Effective mass along ∇y from the ground state's density, in a monoclinic lattice with space group P2₁/c

In the infinite continuum, H = −∇² + (∇²√ρ)/√ρ has ground state √ρ, where

ρ = 1 + 0.2 C₁ + 0.5 C₂ + 0.6 C₃
C₁ = cos x
C₂ = sin x sin y
C₃ = cos(x − z) cos y

The coordinates are the phases of the reciprocal basis vectors, in which ∇² = ∂x² + 0.5∂x∂z + 1.25∂y² + 1.5∂z². For small k along ∇y the lowest band is φ|k|². Bound φ = m/m*, which is also a mean-field condensate's superfluid fraction at this density.

Bounds are rounded outwards (lower ones down, upper ones up). Percentages come from the printed numbers.

For periodic u, the state √ρ exp(iκ(y + u)) has energy κ²J, where J = ⟨ρ|∇(y + u)|²⟩ is a mean over the cell. The best u is exact to order κ², so φ = min J/1.25. Subdividing the cell proves 0.15 ≤ ρ ≤ 1.85, so φ ≥ 0.15. By Cauchy–Schwarz, any conserved current also gives a lower bound. A uniform one gives φ ≥ 1/⟨1/ρ⟩ ≥ 0.77, and straight streamlines (Leggett) the mean of each line's harmonic mean, φ ≥ 0.82. At fixed y, ρ averages to 1, so no u(y) improves on φ ≤ 1.

Any u has a residual r = ∇·ρ∇(y + u), and correcting it would lower J by exactly ⟨r (−∇·ρ∇)⁻¹ r⟩. Replacing ρ there by its extremes puts the minimum between J − R/0.15 and J − R/1.85, where R = ⟨r (−∇²)⁻¹ r⟩. These twelve waves are needed, with −∇²f = tf:

wave | t | mean square
f₁ = sin x cos y | 2.25 | 1/4
f₂ = cos(x − z) sin y | 3.25 | 1/4
f₃ = sin z | 1.5 | 1/2
f₄ = sin y cos z | 2.75 | 1/4
f₅ = sin(2x − z) | 4.5 | 1/2
f₆ = sin 2y | 5 | 1/2
f₇ = sin 2x cos y | 5.25 | 1/4
f₈ = cos(2x − z) sin y | 5.75 | 1/4
f₉ = cos 2y sin z | 6.5 | 1/4
f₁₀ = cos 2x sin 2y | 9 | 1/4
f₁₁ = sin(2x − z) cos 2y | 9.5 | 1/4
f₁₂ = cos(2x − 2z) sin 2y | 13 | 1/4

∇y·∇C₁ = 0, ∇y·∇C₂ = 1.25 f₁ and ∇y·∇C₃ = −1.25 f₂. So u = 0 has r = 0.625 f₁ − 0.75 f₂ and R = 0.625²×(1/4)/2.25 + 0.75²×(1/4)/3.25 ≈ 0.08667, giving 0.537 ≤ φ ≤ 0.963, which gains nothing from below. Next vary u in f₁ and f₂.

−∇·(C₁∇f₁) = (13/8) f₇
−∇·(C₂∇f₁) = (5/8) f₆ − (9/8) f₁₀
−∇·(C₃∇f₁) = (1/16) f₃ + (7/16) f₅ + (11/16) f₉ + (17/16) f₁₁
−∇·(C₁∇f₂) = (5/4) f₄ + 2 f₈
−∇·(C₂∇f₂) = (5/16) f₃ + (11/16) f₅ − (15/16) f₉ − (21/16) f₁₁
−∇·(C₃∇f₂) = (5/8) f₆ + (13/8) f₁₂

With coefficients c₁ and c₂, J = 1.25 − 0.3125 c₁ + 0.375 c₂ + 0.5625 c₁² + 0.8125 c₂². Near its minimum, u = 0.28 f₁ − 0.23 f₂ has J ≈ 1.1633 and
r = −0.005 f₁ − 0.0025 f₂ + 0.0254375 f₃ + 0.0575 f₄ + 0.0055625 f₅ − 0.00125 f₆ − 0.091 f₇ + 0.092 f₈ − 0.2233125 f₉ + 0.1575 f₁₀ − 0.3294375 f₁₁ + 0.22425 f₁₂.
Then R ≈ 0.00772 (its largest parts being 37% from f₁₁, 25% from f₉ and 13% from f₁₂), so 0.889 ≤ φ ≤ 0.928. The best u has the symmetry of ∇y·∇ρ, and all such waves up to a cutoff give:

symmetrized waves in u | J/1.25 ≤ | φ ≥ | φ ≤ | width/(1 − φ) | time
6 with t ≤ 3.25 | 0.931 | 0.891 | 0.928 | 48% | 0.8 ms
14 with t ≤ 6.5 | 0.928 | 0.900 | 0.926 | 34% | 0.7 ms
31 with t ≤ 12.25 | 0.9247 | 0.9144 | 0.9239 | 12% | 0.9 ms
70 with t ≤ 19.5 | 0.9232 | 0.9206 | 0.9230 | 3.1% | 6 ms
155 with t ≤ 34.5 | 0.92270 | 0.92236 | 0.92267 | 0.40% | 3 ms
341 with t ≤ 57.5 | 0.922623 | 0.922584 | 0.922620 | 0.047% | 15 ms
513 with t ≤ 75.25 | 0.9226160 | 0.9226052 | 0.9226151 | 0.013% | 30 ms

So 1.083875 ≤ m*/m ≤ 1.083888. Second order in ρ − 1 gives 1 − 0.08667/1.25, which is provably too high, by about 10% of 1 − φ. Along ∇x, φ lies in [0.9292, 0.9294], so that direction is lighter. Along ∇z, φ lies in [0.9657, 0.9658], so that direction is lighter.

Changing the modulation gives:

ρ | second order | certified φ
1 + 0.1 C₁ + 0.25 C₂ + 0.3 C₃ | 0.9827 | [0.9822, 0.9823]
1 + 0.5 C₂ + 0.6 C₃ | 0.9307 | [0.9241, 0.9242]
1 + 0.2 C₁ + 0.6 C₃ | 0.9654 | [0.9630, 0.9631]
1 + 0.2 C₁ + 0.5 C₂ | 0.9653 | [0.9636, 0.9637]